Stability against breakup of a biexciton with hole masses 3 and 2 and electron mass 1 in a plane

Four point charges move in a continuous plane, with H = Σ pᵢ²/2mᵢ + Σᵢ<ⱼ qᵢqⱼ/rᵢⱼ and ħ = 1. Particles 1 to 4 have charges +1, +1, −1, −1 and masses 3, 2, 1, 1. E is the bottom of the spectrum, at zero total momentum, with identical particles symmetric in space. Labels such as 13 name groups of particles. Is there a bound state, and by how much?

All bounds are rounded outwards (lower ones down, upper ones up), with T and the required −V rounded up. Percentages come from the printed numbers and, except the first trial function's, are rounded down.

By the HVZ theorem the continuum starts at the lowest breakup into two fragments. A trial energy proves binding only against lower bounds on those. A fragment with no attraction counts as 0, and a pair with attraction −g/r and ν = 1/mᵢ + 1/mⱼ has −2g²/ν. Triples are bounded below by a verified local energy (Barta) or by their pairs. Upper bounds come from Gaussians or from their own breakups. Rounded outwards:
13, 14: g = 1, ν = 4/3, energy −1.5
23, 24: g = 1, ν = 1.5, energy [−1.3334, −1.3333]
123, 124: [−1.6479, −1.6325], at least 8.8% below its pair 13
134: [−1.6876, −1.6706], at least 11% below its pair 13
234: [−1.4961, −1.4861], at least 11% below its pair 23

The breakups, up to symmetry, are:
fragments | their charges | energy
13 + 24 | 0, 0 | [−2.8334, −2.8333]
134 + 2 | −1, +1 | [−1.6876, −1.6706]
123 + 4 | +1, −1 | [−1.6479, −1.6325]
234 + 1 | −1, +1 | [−1.4961, −1.4861]
12 + 34 | +2, −2 | 0
The lowest is 13 + 24.

A first trial function is exp(−Σ aᵢⱼrᵢⱼ²), with a₁₃ = a₁₄ = 0.39, a₂₃ = a₂₄ = 0.29 and the rest zero. Its kinetic energy is Σaν ≈ (2 × 0.39 × 4/3 + 2 × 0.29 × 1.5) ≈ 1.91. Each ⟨1/r⟩ is √(2π/Ω), where Ω is the pair's resistance in a network of conductances aᵢⱼ: Ω₁₂ = 3.006, Ω₁₃ = Ω₁₄ = 2.017, Ω₂₃ = Ω₂₄ = 2.459, Ω₃₄ = 2.941. The potential energy is 1.446 − 2 × 1.765 − 2 × 1.598 + 1.462 ≈ −3.82. The total, about −1.91, is 33% short of −2.8334.

Sums of such Gaussians, symmetrized and with every aᵢⱼ locally optimized as a random search adds terms, under a growing cap on their widths, give in ball arithmetic the upper bounds U. Margins are relative, and rounded down.
Gaussians | U | margin below −2.8334 | seconds
1 | −2.28 | −19.6% | 0.03
3 | −2.81 | −0.826% | 0.09
8 | −3.05 | 7.64% | 0.3
20 | −3.1243 | 10.2% | 0.9
60 | −3.1383 | 10.7% | 2.6
200 | −3.1394 | 10.7% | 11

U first passes −2.8334 with eight Gaussians. The system is bound, by at least 0.306. A separate splitting of H into triples gives E ≥ −3.757, so the binding energy is at most 0.924.

In the last trial state (⟨1/r⟩ is rounded so as to raise the energy, and ⟨r⟩ is uncertified):
pairs | qᵢqⱼ | ⟨1/r⟩ | ⟨r⟩ | ⟨r⟩ of the pair alone
12 | +1 | 1.2671 | 1.16 | –
13, 14 | −1 | 2.3006 | 0.911 | 0.667
23, 24 | −1 | 2.0929 | 0.972 | 0.750
34 | +1 | 1.2413 | 1.27 | –
Its potential energy is thus V ≤ −6.2786, and its kinetic energy is found to be T ≤ 1.3452/m₁ + 1.0617/m₂ + 1.0802/m₃ + 1.0802/m₄. For other masses the same state, best dilated, gives E ≤ −V²/(4T). That proves binding if it's below each breakup whose fragments don't have opposite charges, since a 1/r tail binds any that do. For example:
change | T | E ≤ | those breakups ≥ | verdict
m₁ × 0.8 | 3.2518 | −3.030 | −2.746 (13 + 24) | bound
m₁ × 1.25 | 3.0500 | −3.231 | −2.913 (13 + 24) | bound
m₂ × 0.8 | 3.2724 | −3.011 | −2.731 (13 + 24) | bound
m₂ × 1.25 | 3.0335 | −3.248 | −2.929 (13 + 24) | bound
m₃ × 0.8 | 3.4097 | −2.890 | −2.643 (14 + 23) | bound
m₃ × 1.25 | 2.9237 | −3.370 | −3.099 (13 + 24) | bound
m₃ and m₄ × 0.8 | 3.6798 | −2.678 | −2.407 (13 + 24) | bound
m₃ and m₄ × 1.25 | 2.7076 | −3.639 | −3.304 (13 + 24) | bound
At the original masses it's enough that −V ≥ 5.9653 > √(4 × 3.1397 × 2.8334). The repulsions add up to at most 2.509 and can only raise thresholds, so they could all be 12% stronger.